Exactly solvable pieces for the spin-1/2 Heisenberg model on a planar tiling (4³; 4⁴; 4⁸), J = (1, 2/3)

Spins 1/2 sit on an infinite planar tiling with the polygons (4³; 4⁴; 4⁸) around its vertices. Its 2D cell has six sites (A, B, C1 to C4), and C1(1,0) is C1 shifted by (1,0) cells. Each cell's twelve bonds form two symmetry classes:
class 1, J₁ = 1: A–C1, A–C1(1,0), A–C2, A–C2(0,1), A–C3, A–C3(1,0), A–C4, A–C4(0,1) (making a connected net)
class 2, J₂ = 2/3: B–C1, B–C2, B–C3(0,−1), B–C4(−1,0) (making four-arm stars)
H = Σ J Sᵢ·Sⱼ counts each bond once, with ħ = 1. Bound the ground-state energy per site, e.

Decimal bounds are rounded outwards (lower ones down, upper ones up). Gaps and percentages come from the printed numbers.

Let cₖ be the mean of ⟨S·S⟩ over class k. The classes have 4/3 and 2/3 bonds per site, so e = (4/3)c₁ + (4/9)c₂. An operator inequality on a small piece, averaged over its symmetry copies, constrains c₁ and c₂ in any state. Minimizing e under such constraints gives a lower bound. A piece's sites are numbered as listed, and a sum of spins shares its letter with its quantum number.

Single bonds allow −3/4 ≤ c₁, c₂ ≤ 1/4, so e ≥ −4/3, with the optimum c = (−3/4, −3/4).

Stars.
(a) On the four-arm star {B, C1, C2, C3(0,−1), C4(−1,0)}, K = S₂+S₃+S₄+S₅ and T = S₁+K give S₁·K = (1/2)T(T+1) − (1/2)K(K+1) − 3/8, with minimum −3/2 at (K, T) = (2, 3/2) (next −1 at (1, 1/2), then 0 at (0, 1/2)). Its four bonds of class 2 give 4c₂ ≥ −3/2, which the last optimum's −3 violates.
(b) On the eight-arm star {A, C1, C2, C3, C4, C1(1,0), C2(0,1), C3(1,0), C4(0,1)}, K = S₂+…+S₉ and T = S₁+K give S₁·K = (1/2)T(T+1) − (1/2)K(K+1) − 3/8, with minimum −5/2 at (K, T) = (4, 7/2) (next −2 at (3, 5/2), then −3/2 at (2, 3/2)). Its eight bonds of class 1 give 8c₁ ≥ −5/2, which the last optimum's −6 violates.
By (a) and (b), e = (1/9)(4c₂) + (1/6)(8c₁) ≥ −1/6 − 5/12 = −7/12, now at c = (−5/16, −3/8).

Complete multipartite pieces.
(c) On the square {A, B, C1, C2} (opposite corners first), K = S₁+S₂, L = S₃+S₄ and T = K+L give K·L = (1/2)T(T+1) − (1/2)L(L+1) − (1/2)K(K+1), with minimum −2 at (K, L, T) = (1, 1, 0) (next −1 at (1, 1, 1)). Its bonds 1–3, 1–4 (class 1) and 2–3, 2–4 (class 2) give 2c₁ + 2c₂ ≥ −2, which the last optimum's −11/8 satisfies.
They gain nothing, as c = (−5/16, −3/8) still satisfies both inequalities kept for these pieces. The other is 4c₁ ≥ −2, from equal weights on the square {A, A(1,0), C1(1,0), C3(1,0)} (opposite corners first).

Trial states give upper bounds.
Put C1, C2, C3 and C4 down and A and B up in every cell. Then 8 of 8 and 4 of 4 bonds are antiparallel, so c = (−1/4, −1/4) and e ≤ −4/9 < −0.4444.
On each antiparallel bond, with i up and j down, now apply exp(−2iθ SˣᵢSʸⱼ), and write s = sin θ, u = cos θ. These gates commute, and a partner of spin S shortens a site's mean spin by u^(2S). Summing 2S over a site's partners gives m = 8 (A), 4 (B) and 3 (C1, C2, C3, C4). With g = uᵐ⁻¹, a gated bond's ⟨S·S⟩ is multiplied by gᵢgⱼ + s(gᵢ + gⱼ):
  c₁ = −(1/4)u⁹ − (1/4)su² − (1/4)su⁷
  c₂ = −(1/4)u⁵ − (1/4)su² − (1/4)su³
At s = 0.22, c ≈ (−0.29855, −0.32423) and e ≤ −0.5421.

Each row keeps the pieces above it, except in the last column. Gaps run from the exact fractions above to the −0.5421 of the gated state, relative to its magnitude.
pieces added | inequalities kept for these pieces (the strongest for each left side) | e ≥ | gap | e ≥ from these and single bonds
single bonds | 4 | −1.3334 | 146% | −1.3334
stars | 4 | −0.5834 | 7.6% | −0.5834
complete multipartite pieces | 2 | −0.5834 | 7.6% | −0.8889
The last column also rests on:
  for complete multipartite pieces, e = (2/9)(2c₁ + 2c₂) + (2/9)(4c₁) ≥ −4/9 − 4/9 = −8/9
Of the inequalities kept in all rows together, two aren't printed above, as no bound in the table needs them.

So −0.5834 ≤ e ≤ −0.5421. The gated state leaves slack 0.2031 in (a) and 0.1116 in (b). Multiplied by 1/9 and 1/6, that is 55% and 45% of the gap of 0.0413. With e ≤ −0.5421, single bonds and the lettered inequalities force −0.313 ≤ c₁ ≤ −0.281; −0.375 ≤ c₂ ≤ −0.282. Separable pairs have c₁ ≥ −1/4 and c₂ ≥ −1/4, so there are entangled bonds in classes 1 and 2.